The first electron miniband of a GaAs/AlGaAs superlattice with two layers in 8.5 nm

At zero in-plane momentum, an electron's envelope u(z) has H = −(d/dz) p (d/dz) + V, with p = (38.1/m) meV nm² for a relative mass m. These model layers repeat without end:

layer | material | d (nm) | V (meV) | m
1 | Al0.4Ga0.6As | 2.5 | 330 | 0.1
2 | GaAs | 6 | 0 | 0.067

Enclose miniband 1 for all Bloch vectors, in meV.

All bounds are rounded outwards (lower ones down, upper ones up). Widths, gaps and percentages come from the printed bounds.

A free (Neumann) cut lets u jump, so it can only lower the levels. A hard (Dirichlet) one forces u = 0, and can only raise them. Neither leaves any dependence on the Bloch vector. Cutting all two interfaces leaves boxes with levels V + p(jπ/d)², from j = 0 if free and j = 1 if hard. Here p ≈ 381.0, 568.7 and pπ²/d² ≈ 601.7, 155.9. Rounded outwards, the free levels start 0, 155 and the hard ones 156, 624.

Each level is certified by a count. A layer's solution with end values u and w gives ⟨H − E⟩ = a(u² + w²) − 2buw, where q = √(|E − V|/p), a = pq cot qd and b = pq/sin qd (hyperbolic if E < V). Adding these forms gives an exact Schur complement, a cyclic matrix in which neighbouring interfaces couple by −b (the last by +b if u is antiperiodic). So the levels below E number Σ ⌊qd/π⌋, over layers with E > V, plus that matrix's negative pivots (Wittrick–Williams).

By Floquet theory the bottom of miniband 1 is the first periodic level. At E = 57.2, with p and q unrounded in the later columns:

layer | E − V | q | qd | a | b
1 | −272.8 | 0.8462 | 2.115 | 331.906 | 78.896
2 | 57.2 | 0.3172 | 1.903 | −62.207 | 190.780

From the interface before layer 1, the diagonal is 269.699, 269.699 and the corner entry −269.676. These rounded entries have pivots 270, 0.046, of the same signs as the exact ones, so the count is 0 + 0 = 0 and the bottom is above 57.2.

The top of miniband 1 is the first antiperiodic level. At E = 75.9:

layer | E − V | q | qd | a | b
1 | −254.1 | 0.8167 | 2.042 | 321.81 | 82.17
2 | 75.9 | 0.3653 | 2.192 | −148.70 | 255.49

From the interface before layer 1, the diagonal is 173.11, 173.11 and the corner entry 173.32. These rounded entries have pivots 173, −0.42, of the same signs as the exact ones, so the count is 0 + 1 = 1 and the top is below 75.9.

Bisecting on the same count gives the levels for each choice of cut:

cut at | bottom ≥ | top ≤ | excess over the last row's width | time
every interface | 0 | 156 | 735% | –
middle of layer 1 only | 57.20 | 75.88 | none to these digits | 54 ms on average
middle of layer 2 only | 57 | 225 | 799% | –
no cut | 57.20 | 75.88 | – | 41 ms

With no cut, the bottom is also at most 57.21 and the top at least 75.87, so the width lies in [18.66, 18.68]. Miniband 2 starts in [224.34, 224.35], so the gap above lies in [148.46, 148.48].